He₄⁷⁺ as a T: a lower bound from the local energy, built term by term

An electron moves around these fixed nuclei, with positions (x, y, z) in bohr:
  1: charge 2 at (−0.45, 0, 0)
  2: charge 2 at (1.35, 0, 0)
  3: charge 2 at (−0.45, 1.8, 0)
  4: charge 2 at (−0.45, −1.8, 0)
E is the ground-state energy. In atomic units, without the constant repulsion between the nuclei, H = −∇²/2 + V, where V is the sum over the nuclei of −(charge)/(distance from the nucleus). Write Δ for ∇².
A variational calculation with many Gaussians gives E ≈ −5.454 (computed). The task is to prove a lower bound without a basis set.

Terms that are alike share a coefficient, and are written as sums:
  Σ is over all the nuclei
  Σ_A is over nucleus 1
  Σ_B is over nucleus 2
  Σ_C is over nuclei 3 and 4
  Σ_K is over the pair (1, 2), 1.8 apart
  Σ_L is over the pairs (1, 3) and (1, 4), 1.8 apart
  Σ_M is over the pairs (2, 3) and (2, 4), 2.5 apart
  Σ_T is over the triples (1, 2, 3) and (1, 2, 4)
Inside a sum, a, b and d are the electron's distances from the first, second and third nucleus. So |∇a| = 1 and Δa = 2/a, and c = ∇a·∇b is the cosine of the angle between the directions to the two nuclei. Also r² = x² + y² + z².

The local energy of φ = exp(−S) is
  W = Hφ/φ = V + ΔS/2 − |∇S|²/2.
For any state ψ, integration by parts gives ⟨ψ|H − W|ψ⟩ = ∫|∇ψ − ψ∇φ/φ|²/2 ≥ 0, so E ≥ inf W (Barta's inequality). Here S must be finite inside the region. It may have cusps, but no kink across a surface, which would add a delta function to W. W is concave in the coefficients of S, so optimizing them is a convex problem with one constraint for each configuration, and only a few constraints are active. Adding a multiple of f to S changes W at the rate Δf/2 − ∇S·∇f. It can raise the best bound by at most its coefficient times the sum of these rates, weighted by the active constraints' Lagrange multipliers. Limits are for ε → 0⁺. Where W diverges, the constraint is that its leading coefficient is not negative, and the rates are those of that coefficient. The rates use the printed coefficients. Multipliers and optimized values are only computed. The multipliers add up to 1, apart from those where W diverges, and negligible ones are left out. “Proved” means that W ≥ the bound was verified for all configurations by interval arithmetic on boxes, with 1/r as a coordinate far away, and with each pole bounded through its coefficient. Proved bounds are rounded down, and the gaps and their percentages come from the bounds and E as printed.

Start with S = α Σ_A(a) + β Σ_B(a) + γ Σ_C(a), a product of orbitals on all the nuclei. W's poles at the nuclei must not be negative, so α ≥ 2, β ≥ 2 and γ ≥ 2. But far away all the ∇a are parallel, so |∇S|² tends to at least 64, and the best bound is only −32. S needs each cusp only near its own nucleus.

Each new term comes from a scan of simple ones, with additive constants sized from the variational calculation. Every candidate in turn is added, with all the coefficients roughly optimized, and one is picked by how close its bound comes to the computed E, with a penalty for a long formula. The other candidates shown are sampled afterwards, favouring those that gain, but leaving out any that beat it or nearly tie. Pairs of the candidates shown are tried too, though some may be skipped. A pair is kept only if it looks clearly better than those tried that include the term picked and have no tiny coefficient. The search also tries dropping a term that it added earlier. These tries are reported only when they are adopted.

Round 1. About 220 candidates are tried for a term δf, including these:
  f = Σ_B(ln(1 + a²)), Δf = Σ_B(6/(1 + a²) − 4a²/(1 + a²)²).
  f = Σ_M(ln(a + b)), Δf = Σ_M(2/(a(a + b)) + 2/(b(a + b)) − 2(1 + c)/(a + b)²).
  f = z²/(1 + r²)², Δf = 2/(1 + r²)² − 28z²/(1 + r²)³ + 24r²z²/(1 + r²)⁴.
  f = ln(2 Σ_A(exp(−1.5a)) + Σ_B(exp(−1.5a)) + Σ_C(exp(−1.5a))).
  f = Σ_L(ln(a² + b²)), Δf = Σ_L(12/(a² + b²) − 4a²/(a² + b²)² − 4b²/(a² + b²)² − 8abc/(a² + b²)²).
  f = ln(Σ_A(exp(−4a)) + 1.5 Σ_B(exp(−4a)) + Σ_C(exp(−4a))).
With all the coefficients optimized again:
  f | best δ | bound
  Σ_B(ln(1 + a²)) | no gain (meaning under about 1% of what is left to gain)
  Σ_M(ln(a + b)) | 2.4 | −24.32
  z²/(1 + r²)² | no gain
  ln(2 Σ_A(exp(−1.5a)) + Σ_B(exp(−1.5a)) + Σ_C(exp(−1.5a))) | −1.5 | −5.63
  Σ_L(ln(a² + b²)) | no gain
  ln(Σ_A(exp(−4a)) + 1.5 Σ_B(exp(−4a)) + Σ_C(exp(−4a))) | −0.40 | −6.77
Keep ln(2 Σ_A(exp(−1.5a)) + Σ_B(exp(−1.5a)) + Σ_C(exp(−1.5a))), so that S = α Σ_A(a) + β Σ_B(a) + γ Σ_C(a) + δ ln(2 Σ_A(exp(−1.5a)) + Σ_B(exp(−1.5a)) + Σ_C(exp(−1.5a))).
With δ = −1.47, γ = 0.14, β = 0.13 and α = 0.04, E ≥ −5.637 is proved, which leaves a gap of 0.18 to the computed E.
At the optimum, the active constraints are:
  (1) (0.1, 0.27, 0.44), 0.75 from nucleus 1: multiplier 0.56
  (2) (−0.82, 0, 0), 0.37 from nucleus 1: multiplier 0.43
  (3) (1.4, 0, 0), 0.050 from nucleus 2: multiplier 0.01

Round 2. About 220 candidates are tried for a term ηf, including these:
  f = ln(Σ_A(exp(−4a)) + 2 Σ_B(exp(−4a)) + Σ_C(exp(−4a))).
  f = Σ_C(a²/(2 + a)), Δf = Σ_C(6/(2 + a) − 6a/(2 + a)² + 2a²/(2 + a)³).
  f = ln(Σ_A(exp(−2a)) + Σ_B(exp(−2a)) + 2 Σ_C(exp(−2a))).
  f = Σ_L((a − b)³), Δf = Σ_L(−6a²/b + 30a + 6b²/a − 30b − 12ac + 12bc).
With all the coefficients optimized again:
  f | rates at (1), (2), (3) | weighted sum | best η | bound
  ln(Σ_A(exp(−4a)) + 2 Σ_B(exp(−4a)) + Σ_C(exp(−4a))) | 3.4, −1.7, −70 | 0.47 | 0.011 | −5.631
  Σ_C(a²/(2 + a)) | 0.036, 0.27, −2.3 | 0.11 | 0.16 | −5.624
  ln(Σ_A(exp(−2a)) + Σ_B(exp(−2a)) + 2 Σ_C(exp(−2a))) | 1.2, −0.15, −33 | 0.28 | 0.29 | −5.563
  Σ_L((a − b)³) | −8.5, −9.5, −4.3 | −8.9 | −0.0061 | −5.598
Keep ln(Σ_A(exp(−2a)) + Σ_B(exp(−2a)) + 2 Σ_C(exp(−2a))), so that S = α Σ_A(a) + β Σ_B(a) + γ Σ_C(a) + δ ln(2 Σ_A(exp(−1.5a)) + Σ_B(exp(−1.5a)) + Σ_C(exp(−1.5a))) + η ln(Σ_A(exp(−2a)) + Σ_B(exp(−2a)) + 2 Σ_C(exp(−2a))).
With η = 0.3, δ = −1.95, γ = 0.226, β = 0.12 and α = −0.12, E ≥ −5.567 is proved, which leaves a gap of 0.11.
At the optimum, the active constraints are:
  (1) (0.1, 0, 0.6), 0.81 from nucleus 1: multiplier 0.38
  (2) (−0.03, 0.89, 0.39), 1.1 from nuclei 1 and 3: multiplier 0.34
  (3) (−0.7, 0, 0), 0.25 from nucleus 1: multiplier 0.25
  (4) (1.55, 0, 0), 0.20 from nucleus 2: multiplier 0.03

Round 3. About 210 candidates are tried for a term ζf, including these:
  f = Σ_K(a/(2 + b)), Δf = Σ_K(2/(a(2 + b)) − 2a/(b(2 + b)²) − 2c/(2 + b)² + 2a/(2 + b)³).
  f = x²/√(0.1 + r²), Δf = −7x²/((0.1 + r²)√(0.1 + r²)) + 3r²x²/((0.1 + r²)²√(0.1 + r²)) + 2/√(0.1 + r²).
  f = Σ_L(1/(a² + b²)), Δf = Σ_L(−12/(a² + b²)² + 8a²/(a² + b²)³ + 8b²/(a² + b²)³ + 16abc/(a² + b²)³).
  f = ln(Σ(exp(−2.5a))), for which, with m for the sum, ∇m = Σ((−2.5 exp(−2.5a))∇a), Δm = Σ((6.25 − 5/a) exp(−2.5a)) and Δf = Δm/m − |∇m|²/m².
  f = 1/Σ(a), for which, with m for the sum, ∇m = Σ((1)∇a), Δm = Σ(2/a) and Δf = 2|∇m|²/m³ − Δm/m².
  f = Σ_K((a − b)⁴), Δf = Σ_K(8(a − b)³/a − 8(a − b)³/b + 24(1 − c)(a − b)²).
  f = ln(0.5 Σ_A(exp(−1.5a)) + Σ_B(exp(−1.5a)) + Σ_C(exp(−1.5a))).
With all the coefficients optimized again:
  f | rates at (1), (2), (3), (4) | weighted sum | best ζ | bound
  Σ_K(a/(2 + b)) | −0.18, −0.15, 0.40, −2.0 | −0.079 | −0.68 | −5.541
  x²/√(0.1 + r²) | 1.16, 1.01, −3.53, −3.30 | −0.20 | no gain
  Σ_L(1/(a² + b²)) | 0.48, −0.13, 0.070, 0.35 | 0.17 | 0.028 | −5.560
  ln(Σ(exp(−2.5a))) | 2.1, 1.6, −3.9, −5.7 | 0.20 | 0.043 | −5.557
  1/Σ(a) | 0.019, 0.0083, 0.011, 0.079 | 0.015 | 2.2 | −5.535
  Σ_K((a − b)⁴) | 6.1, 4.5, −82, −100 | −20 | −0.0012 | −5.546
  ln(0.5 Σ_A(exp(−1.5a)) + Σ_B(exp(−1.5a)) + Σ_C(exp(−1.5a))) | 0.836, 0.171, −1.15, −3.05 | −0.0032 | no gain
Keep 1/Σ(a), so that S = α Σ_A(a) + β Σ_B(a) + γ Σ_C(a) + δ ln(2 Σ_A(exp(−1.5a)) + Σ_B(exp(−1.5a)) + Σ_C(exp(−1.5a))) + η ln(Σ_A(exp(−2a)) + Σ_B(exp(−2a)) + 2 Σ_C(exp(−2a))) + ζ/Σ(a).
With ζ = 2.2, η = 0.26, δ = −1.9, γ = 0.25, β = 0.19 and α = −0.054, E ≥ −5.537 is proved, which leaves a gap of 0.083.
At the optimum, the active constraints are:
  (1) (0.03, 0.81, 0), 0.94 from nucleus 1: multiplier 0.43
  (2) (−0.71, 0, 0), 0.26 from nucleus 1: multiplier 0.25
  (3) (0.17, 0, 0.34), 0.71 from nucleus 1: multiplier 0.21
  (4) (2, 0, 0), 0.65 from nucleus 2: multiplier 0.08
  (5) (−0.9, 2.4, 0), 0.75 from nucleus 3: multiplier 0.03

Round 4. About 200 candidates are tried for a term κf, including these:
  f = Σ_K((a − b)⁴).
  f = ln(Σ(exp(−4a))), for which, with m for the sum, ∇m = Σ((−4 exp(−4a))∇a), Δm = Σ((16 − 8/a) exp(−4a)) and Δf = Δm/m − |∇m|²/m².
  f = z²/(1 + r²)².
  f = ln(0.7 Σ_A(exp(−a)) + Σ_B(exp(−a)) + Σ_C(exp(−a))).
With all the coefficients optimized again:
  f | rates at (1), (2), (3), (4), (5) | weighted sum | best κ | bound
  Σ_K((a − b)⁴) | 5.2, −78, 6.5, −26, 0.74 | −18 | −0.00095 | −5.522
  ln(Σ(exp(−4a))) | 4.5, −6.3, 2.4, 4.9, 6.0 | 1.4 | 0.013 | −5.524
  z²/(1 + r²)² | 0.36, 0.44, −0.56, 0.040, 0.017 | 0.15 | no gain
  ln(0.7 Σ_A(exp(−a)) + Σ_B(exp(−a)) + Σ_C(exp(−a))) | −0.127, −0.474, −0.0348, 1.44, 1.66 | −0.015 | −0.11 | −5.533
Keep Σ_K((a − b)⁴), so that S = α Σ_A(a) + β Σ_B(a) + γ Σ_C(a) + δ ln(2 Σ_A(exp(−1.5a)) + Σ_B(exp(−1.5a)) + Σ_C(exp(−1.5a))) + η ln(Σ_A(exp(−2a)) + Σ_B(exp(−2a)) + 2 Σ_C(exp(−2a))) + ζ/Σ(a) + κ Σ_K((a − b)⁴).
With κ = −0.001, ζ = 2, η = 0.24, δ = −1.82, γ = 0.24, β = 0.2 and α = −0.009, E ≥ −5.525 is proved, which leaves a gap of 0.071.
At the optimum, the active constraints are:
  (1) (−0.28, 0, 0.49), 0.52 from nucleus 1: multiplier 0.466
  (2) (−0.02, 0.83, 0), 0.93 from nucleus 1: multiplier 0.35
  (3) (−0.71, 2.24, 0), 0.51 from nucleus 3: multiplier 0.1
  (4) (−0.59, 0, 0), 0.14 from nucleus 1: multiplier 0.08
  (5) (1.7, 0, 0), 0.35 from nucleus 2: multiplier 0.004

Round 5. About 200 candidates are tried for a term νf, including these:
  f = Σ_M(ab/(2 + a + b)), Δf = Σ_M(2a/(b(2 + a + b)) + 2b/(a(2 + a + b)) + 2c/(2 + a + b) − 2a(2 + c)/(2 + a + b)² − 2b(2 + c)/(2 + a + b)² + 4ab(1 + c)/(2 + a + b)³).
  f = Σ_M((a − b)²), Δf = Σ_M(12 − 4a/b − 4b/a − 4c).
  f = Σ_T(ln(a² + b² + d²)).
One more from the sample is left out, because its weighted sum of rates is unreliable.
With all the coefficients optimized again:
  f | rates at (1), (2), (3), (4), (5) | weighted sum | best ν | bound
  Σ_M(ab/(2 + a + b)) | 0.011, 0.36, −1.7, −0.67, 0.0057 | −0.092 | −0.14 | −5.514
  Σ_M((a − b)²) | 3.8, 0.57, −7.2, 2.6, −17 | 1.4 | 0.0085 | −5.515
  Σ_T(ln(a² + b² + d²)) | 0.62, 1.3, −3.3, −0.89, −3.1 | 0.33 | 0.074 | −5.508
Keep Σ_T(ln(a² + b² + d²)), so that S = α Σ_A(a) + β Σ_B(a) + γ Σ_C(a) + δ ln(2 Σ_A(exp(−1.5a)) + Σ_B(exp(−1.5a)) + Σ_C(exp(−1.5a))) + η ln(Σ_A(exp(−2a)) + Σ_B(exp(−2a)) + 2 Σ_C(exp(−2a))) + ζ/Σ(a) + κ Σ_K((a − b)⁴) + ν Σ_T(ln(a² + b² + d²)).
With ν = 0.07, κ = −0.0014, ζ = 3.3, η = 0.2, δ = −1.77, γ = 0.204, β = 0.17 and α = 0.022, E ≥ −5.511 is proved, which leaves a gap of 0.057.

In all, S = 0.022 Σ_A(a) + 0.17 Σ_B(a) + 0.204 Σ_C(a) − 1.77 ln(2 Σ_A(exp(−1.5a)) + Σ_B(exp(−1.5a)) + Σ_C(exp(−1.5a))) + 0.2 ln(Σ_A(exp(−2a)) + Σ_B(exp(−2a)) + 2 Σ_C(exp(−2a))) + 3.3/Σ(a) − 0.0014 Σ_K((a − b)⁴) + 0.07 Σ_T(ln(a² + b² + d²))
gives E ≥ −5.511. The gap is 1.0% of the binding energy, −E.